7 repelling beads joined by 6 springs into a tree

Classical beads a to g move in three dimensions. Each of the springs ab, bc, bg, cd, cf, de has the energy r²/2, and each of the 21 pairs of beads adds 1/r³, r being their distance. Springs can cross. Enclose the lowest energy E₀.

Bounds are rounded outwards (lower ones down, upper ones up), the best c down, and energies in other dimensions up. Gaps come from the printed bounds.

For any w > 0, 1/r³ ≥ m(w) − wr²/2 with m = (5/2)(w/3)^(3/5), and equality at w = 3/r⁵. Giving each pair a weight w leaves Σ m(w) plus a quadratic form in the positions, with the matrix Ω = L − L(w), where L is the springs' graph Laplacian and L(w) that of the weights. So Ω ⪰ 0 proves E₀ ≥ Σ m(w).

Equal weights. The degrees are 1, 3, 3, 2, 1, 1, 1, and det(λ − L) = λ(λ − 1)(λ⁵ − 11λ⁴ + 42λ³ − 66λ² + 39λ − 7). Its lowest nonzero root, 0.3217, must cover the eigenvalue 7w of L(w), so w = 0.04595 (rounded down) and E₀ ≥ 4.27.

Paths. There are 6, 7, 6, 2 pairs at graph distances D = 1, 2, 3, 4. Try w = c/D⁵. By Cauchy–Schwarz a pair's r² is at most D times the sum of r² along a shortest path, so it loads each spring there by c/D⁴, shared equally among such paths. The loads, divided by c, are
bc: 1 + 4/16 + 5/81 + 2/256 = 1.3195
cd: 1 + 3/16 + 4/81 + 2/256 = 1.2447
cf: 1 + 2/16 + 3/81 = 1.162
ab bg: 1 + 2/16 + 2/81 + 1/256 = 1.1536
de: 1 + 1/16 + 2/81 + 2/256 = 1.095
Loads up to 1 keep Ω ⪰ 0, so c ≈ 0.758. The unrounded c gives m ≈ 1.0950, 0.1369, 0.0406, 0.0171 and E₀ ≥ 7.80. Testing Ω directly allows c = 0.8316, for 8.25.

Free weights. E is convex in the Gram matrix of the beads, so its minimum in 6 dimensions is easy to find, and its unrounded distances give the best w, here rounded down.
pairs | D | r | w | m
ab bg | 1 | 1.301 | 0.805 | 1.13539
bc | 1 | 1.358 | 0.649 | 0.99773
cd | 1 | 1.325 | 0.734 | 1.07420
cf | 1 | 1.303 | 0.798 | 1.12946
de | 1 | 1.271 | 0.904 | 1.21722
ac cg | 2 | 2.355 | 0.0414 | 0.19137
ag | 2 | 2.141 | 0.0667 | 0.25477
bd | 2 | 2.406 | 0.0372 | 0.17947
bf | 2 | 2.300 | 0.0466 | 0.20545
ce | 2 | 2.596 | 0.0254 | 0.14275
df | 2 | 2.191 | 0.0593 | 0.23741
ad dg | 3 | 3.271 | 0.00801 | 0.07142
af fg | 3 | 3.149 | 0.00968 | 0.08002
be | 3 | 3.601 | 0.00495 | 0.05351
ef | 3 | 3.311 | 0.00754 | 0.06888
ae eg | 4 | 4.370 | 0.00188 | 0.02993
Ω has the diagonal 0.067, 0.652, 0.711, 0.249, 0.054, 0.069, 0.067, and exact elimination finds only the positive pivots 0.07, 0.09, 0.07, 0.04, 0.0003, 0.0003. So E₀ ≥ 8.5771. Weights of 14 digits (<0.01 s) give 8.5810698, and with the best of 150 descents in 3D,
8.5810698 ≤ E₀ ≤ 8.5810699.

Relative to the upper bound, the gap is 50% with equal weights, 9.1% with paths, 3.9% with the best c and under 0.0001% with free weights. The relaxed optimum spans 3 dimensions (numerically), with Σx² = 15.3, 4.15, 2.29 along its principal axes. The best energies found in 1D (12.1070) and in 2D (8.5951) obey the same bound.